Diamagnetism and the Landau bound combined

(a) A particle in the plane has H = Π² + V, where Π = p − A and ħ = 2m = 1. The field curl A is B = 8, and V = 3r² − 1/(2r). Enclose its lowest energy E₀ over all angular momenta.
(b) As in (a), with V = 3r² − 2/r.

Bounds are rounded outwards (lower ones down, upper ones up). Gaps and percentages come from the rounded numbers as printed.

(a) As [Π₁, Π₂] = iB, Π² − B is a square. By the diamagnetic inequality also Π² ≥ div W − W² for any radial field W, with div W = W′ + W/r. Mixing them in shares θ and 1 − θ gives H ≥ U = V + θB + (1 − θ)(div W − W²).

θ = 0 with W = r + 1/2 has
  U = 3r² − 1/(2r) + (−r² − r + 7/4 + 1/(2r)) = 2r² − r + 7/4
  U − 13/8 = 2r² − r + 1/8 = 2(r − 1/4)² ≥ 0
so E₀ ≥ 13/8 = 1.625.

θ = 3/4 with W = 2r + 2 has
  U = 3r² − 1/(2r) + (3/4)·8 + (1/4)(−4r² − 8r + 2/r) = 2r² − 2r + 6
  U − 11/2 = 2r² − 2r + 1/2 = 2(r − 1/2)² ≥ 0
so E₀ ≥ 11/2 = 5.5.

Upper bound. Take A azimuthal, of size 4r. Radial states see the potential 19r² − 1/(2r). The state ψ = e^(−a²r²/2) has ⟨rⁿ⁺²⟩/⟨rⁿ⟩ = (n + 2)/(2a²) and ⟨r⟩ = √π/(2a), and kinetic energy a². So ⟨H⟩ = a² + 19/a² − √π·a/2, which has a minimum near a = 2.21, and a = 9/4 gives E₀ ≤ 81/16 + 304/81 − 9√π/8 < 6.822.

So 5.500 ≤ E₀ ≤ 6.822, a gap of 16% of ⟨Π²⟩ (8.20). Numerically (uncertified) E₀ ≈ 6.7761. On the same scale the lower bounds 1.625 and 5.500 miss it by 63% and 16%, and the upper by 0.56%.

(b) θ = 0 with W = r/2 + 2 has
  U = 3r² − 2/r + (−r²/4 − 2r − 3 + 2/r) = 11r²/4 − 2r − 3
  U + 27/8 = 11r²/4 − 2r + 3/8 = (8/3)(r − 3/8)² + r²/12 ≥ 0
so E₀ ≥ −27/8 > −3.38.

θ = 1/4 with W = r/2 + 8/3 has
  U = 3r² − 2/r + (1/4)·8 + (3/4)(−r²/4 − 8r/3 − 55/9 + 8/(3r)) = 45r²/16 − 2r − 31/12
  U + 3 = 45r²/16 − 2r + 5/12 = (12/5)(r − 5/12)² + 33r²/80 ≥ 0
so E₀ ≥ −3.

Upper bound. Take A azimuthal, of size 4r. Radial states see the potential 19r² − 2/r. Take ψ = (1 + 4r)φ with φ = e^(−5r), so that ψ′/φ = −20r − 1. Averaging over the normalized φ², ⟨rⁿ⁺¹⟩/⟨rⁿ⟩ = (n + 2)/10, so ⟨1/r⟩ = 10, ⟨r⟩ = 1/5, ⟨r²⟩ = 3/50, ⟨r³⟩ = 3/125 and ⟨r⁴⟩ = 3/250. Then
  norm = ⟨16r² + 8r + 1⟩ = 24/25 + 8/5 + 1 = 89/25
  kinetic = ⟨400r² + 40r + 1⟩ = 24 + 8 + 1 = 33
  potential = ⟨304r⁴ + 152r³ + 19r² − 32r − 16 − 2/r⟩ = 456/125 + 456/125 + 57/50 − 32/5 − 16 − 20 = −8491/250
and E₀ ≤ (33 − 8491/250)/(89/25) = −241/890 < −0.27.

So −3.00 ≤ E₀ ≤ −0.27, a gap of 26% of ⟨Π²⟩ (10.4). Numerically (uncertified) E₀ ≈ −0.411. On the same scale the lower bounds −3.38 and −3.00 miss it by 29% and 25%, and the upper by 1.4%.